Zero-point energy of HMgI with the exact kinetic energy

In HMgI, let ρ₁ and ρ₂ be the vectors from the central Mg to H and I, in units of 1.683 and 2.559 Å, and θ the angle between them. Put uᵢ = 1/|ρᵢ|, zᵢ = 1 − uᵢ and d = cos θ + 1. With the commonest isotopes and the centre of mass removed, in cm⁻¹,

H = −5.905∇₁² − 0.02029∇₂² − (0.4981∇₁ + 0.3276∇₂)² + V₁ + V₂ + (5.905u₁² + 0.02029u₂²)(1130d + 1270d²) + W,
V₁ = 113000z₁² + 9000z₁³ + 10000z₁⁶,
V₂ = 213000z₂² − 346000z₂³ + 30000000z₂⁶,
W = 7800z₁z₂.

The potential was fitted to B3LYP/def2-TZVPP gradients near equilibrium, except for the sixth powers, which were added to keep each Vᵢ above most of its quadratic term. The rounded numbers define H. Bound the lowest of its levels E₀ ≤ E₁ ≤ … with zero angular momentum. All claims are about this model, not about experiment.

Bounds, including any figure marked "at least", are rounded outwards (lower ones down, upper ones up), and the coefficients of inequalities in the safe direction. Gaps and percentages come from the printed bounds.

Three steps lead to a solvable operator below H. The term with the sum of gradients is the central Mg atom's kinetic energy, which is nonnegative and is dropped. By Sturm's theorem V₁ ≥ 108000z₁² and V₂ ≥ 176000z₂². And completing squares, 7800z₁z₂ ≥ −836z₁² − 18200z₂².

At zero angular momentum ψ depends only on the lengths ρᵢ and on c = cos θ, and on ρ₁ρ₂ψ each −∇ᵢ² acts as −∂²/∂ρᵢ² + uᵢ²L², with L² = −∂_c(1 − c²)∂_c. What is left therefore separates, since both bonds see the same angular operator L² + 1130d + 1270d². Its lowest levels λ are at least 48.1 and 148.22, as found in Legendre polynomials with the potential among high degrees replaced by its minimum.

Each bond is then a Kratzer problem k(−∂²/∂ρ² + λu²) + Dz², with levels D(1 − g/n²) for g = D/k and n = v + ½ + √(g + λ + ¼), v = 0, 1, …. For Mg–H, k = 5.905 and D = 108000 − 836 = 107164, so g ≈ 18148.0 and the lowest has n − √g ≈ 0.679334 and an energy of at least 1072.68. For Mg–I, k = 0.02029 and D = 176000 − 18200 = 157800, so g ≈ 7777230 and the lowest has n − √g ≈ 0.508669 and an energy of at least 57.54. Adding the two bonds' energies at the same λ, for quanta (v₁, v₂, angular), gives E₀ ≥ 1130.22 from (0, 0, 0), E₁ ≥ 1243.27 from (0, 1, 0), E₂ ≥ 1356.19 from (0, 2, 0) and E₃ ≥ 1469 from (0, 3, 0) (100 ms).

That bound on E₀ is 160 under the best upper bound below, or 12% of E₀. In the best trial state below (uncertified), the central atom's kinetic energy accounts for 97 of it, the lowered stretching curves for 33 and the cross terms for 10; the other 20 is gained by relaxing the state.

Temple's inequality needs a bound on E₁ above E₀ ≈ 1290.0, and 1243.27 is below it. Call the separable operator H₀. The levels of H₀ + t(H − H₀) rise with t, so a lower bound at one t holds at all larger t, and for H. If at some t a level's Ritz value is under the known bound on the next, Lehmann's method bounds that level and all lower ones from below. Starting from the separable state (0, 3, 0), with 520 functions (25 s):

t | known | Ritz value of the level beneath, at this t | new bounds
0.12 | E₃ ≥ 1469 | 1448.4 | E₂ ≥ 1448.4
0.46 | E₂ ≥ 1448.4 | 1434.6 | E₁ ≥ 1434.5

Now take ρ₁^136.3 exp(−136ρ₁) ρ₂^1293.2 exp(−1292ρ₂) (1 − cos θ)^46 times a polynomial in ρ₁, ρ₂ and cos θ. All integrals are rational multiples of its norm (3.2 s). The Ritz energy ε is an upper bound, and with E₁ ≥ 1434.5 and the variance σ², Temple's lower bound is ε − σ²/(1434.5 − ε), provided that the denominator is positive.

degree | functions | ε | σ² | Temple's bound | gap/E₀
0 | 1 | 1294 | 6018 | 1250 | 3.4%
2 | 10 | 1290.08 | 119.4 | 1289.25 | 0.064%
4 | 35 | 1290.020 | 3.096 | 1289.998 | 0.0017%
6 | 84 | 1290.01889 | 0.03181 | 1290.01866 | 1.8×10⁻⁵%
8 | 165 | 1290.01889 | 0.0002405 | 1290.01888 | 7.8×10⁻⁷%

So 1290.01888 ≤ E₀ ≤ 1290.01889 for HMgI. The harmonic frequencies of this H are 1667.28, 324.07, 297.45 and 297.45, and half their sum, 1293.125, is too high by at least 3.1. The best state has ⟨z₁⟩ = 0.00942, ⟨z₂⟩ = 0.00156 and ⟨d⟩ = 0.021, uncertified.

Gaps and ratios use the printed bounds unless stated. Intermediate decimals and uncertified values are each rounded from full precision, but the half sum and the gain from relaxing use the printed ones. The final lower bound is the row of degree 8.